Cluster expansion of a lattice gas on the edge-centred cubic lattice: how to share the energy among clusters

The infinite edge-centred cubic lattice consists of the integer points (x, y, z) with no odd coordinate (type A) or one (type B), with metric R² = x² + y² + z². Each site has an occupation n = 0 or 1, and H = Σ V nᵢnⱼ + Σ W nᵢnⱼnₖ − Σ μ nᵢ, counting each pair once, with couplings labelled by symmetry class. W₁ acts on every image of the right triangle (0,0,0), (1,0,0), (0,1,0) (3 per site). W₂ acts on every image of the straight row (0,0,0), (1,0,0), (2,0,0) (3/4 per site).

class | R² | example | pairs per site
1 | 1 | (0,0,0) to (1,0,0), A–B | 3/2

Bound the ground-state energy per site, E₀, for (V₁, W₁, W₂, μ) = (5, 1, −1, 12), (3, −1, 1, 8) and (−3, 1, −1, 2).

With spatial averages θ = ⟨n⟩, P = ⟨nᵢnⱼ⟩ and T = ⟨nᵢnⱼnₖ⟩, the energy per site is E = (3/2)V₁P₁ + 3W₁T₁ + (3/4)W₂T₂ − (1/4)μθ_A − (3/4)μθ_B. If a cluster's energy ε averages to E over its symmetry images, then E₀ ≥ min ε. Equal shares divide each coefficient by the number of such terms in the cluster. Optimized shares, from a linear program, move weight between terms that are congruent under the lattice's symmetries. Consistent marginals also allow differences of congruent products that are not in H, which average to zero too. Every bound is checked exactly on all states. The clusters need not be nested, and a site's letter also stands for its value.

sites | cluster | terms in θ_A, θ_B, P₁, T₁, T₂ | states up to symmetry
7 | a (0,0,−1), b (0,−1,0), c (0,0,0), d (1,0,0), e (2,0,0), f (0,1,0), g (0,0,1) | 2, 5, 6, 8, 1 | 48
8 | a (0,0,−1), b (0,−1,0), c (−1,0,0), d (0,0,0), e (1,0,0), f (2,0,0), g (0,1,0), k (0,0,1) | 2, 6, 7, 12, 1 | 96
13 | a (0,0,−2), b (0,0,−1), c (0,−2,0), d (0,−1,0), e (−2,0,0), f (−1,0,0), g (0,0,0), k (1,0,0), l (2,0,0), m (0,1,0), o (0,2,0), p (0,0,1), r (0,0,2) | 7, 6, 12, 12, 6 | 440

For (5, 1, −1, 12), take vacancies on type A and particles on type B. Its moments (θ_A, θ_B, P₁, T₁, T₂) are (0, 1, 0, 0, 0), so E₀ ≤ −9. The table gives a lowest state of each cluster under equal shares, and its lower bounds. Gaps, in brackets, are relative to the ordering energy (a uniformly random configuration’s energy minus this one’s), −123/32 + 9 = 165/32. Consistent marginals gain nothing over optimized shares on these clusters. An entry “same” repeats the bound to its left.

sites | lowest state | equal | optimized
7 | 1101111 | −37/4 (4.8%) | −9
8 | 11101111 | −66/7 (8.3%) | −9
13 | 0101010101010 | −9 | same

So E₀ = −9. On 7 sites equal shares pick 1101111, which, averaged over the cluster's symmetries, gives ⟨cd⟩ = 0 but ⟨de⟩ = 1, although these are congruent.

For (3, −1, 1, 8), take vacancies only where x + y + z ≡ 0 mod 4 (8-site cell, space group Fm-3m). Its moments are (1/2, 1, 1/2, 1/2, 0), so E₀ ≤ −25/4. Gaps, in brackets, are relative to the ordering energy, −101/32 + 25/4 = 99/32. Consistent marginals gain nothing over optimized shares on these clusters.

sites | lowest state | equal | optimized
7 | 1101111 | −25/4 | same
8 | 11101111 | −89/14 (3.5%) | −25/4
13 | 0101011101010 | −197/28 (25%) | −25/4

So E₀ = −25/4. On 8 sites equal shares pick 11101111, which gives ⟨d⟩ = 0 but ⟨f⟩ = 1.

For (−3, 1, −1, 2), take the full lattice. Its moments are (1, 1, 1, 1, 1), so E₀ ≤ −17/4. Gaps, in brackets, are relative to the ordering energy, −59/32 + 17/4 = 77/32. Consistent marginals gain nothing over optimized shares on these clusters.

sites | lowest state | equal | optimized
7 | 0111110 | −22/5 (6.2%) | −17/4
8 | 01111110 | −125/28 (8.9%) | −17/4
13 | 1111111111111 | −17/4 | same

So E₀ = −17/4. On 7 sites equal shares pick 0111110, which gives ⟨acd⟩ = 1/2 but ⟨abc⟩ = 0.

The linear programs for the two largest clusters took 0.09 s on 8 sites and 0.2 s on 13 sites.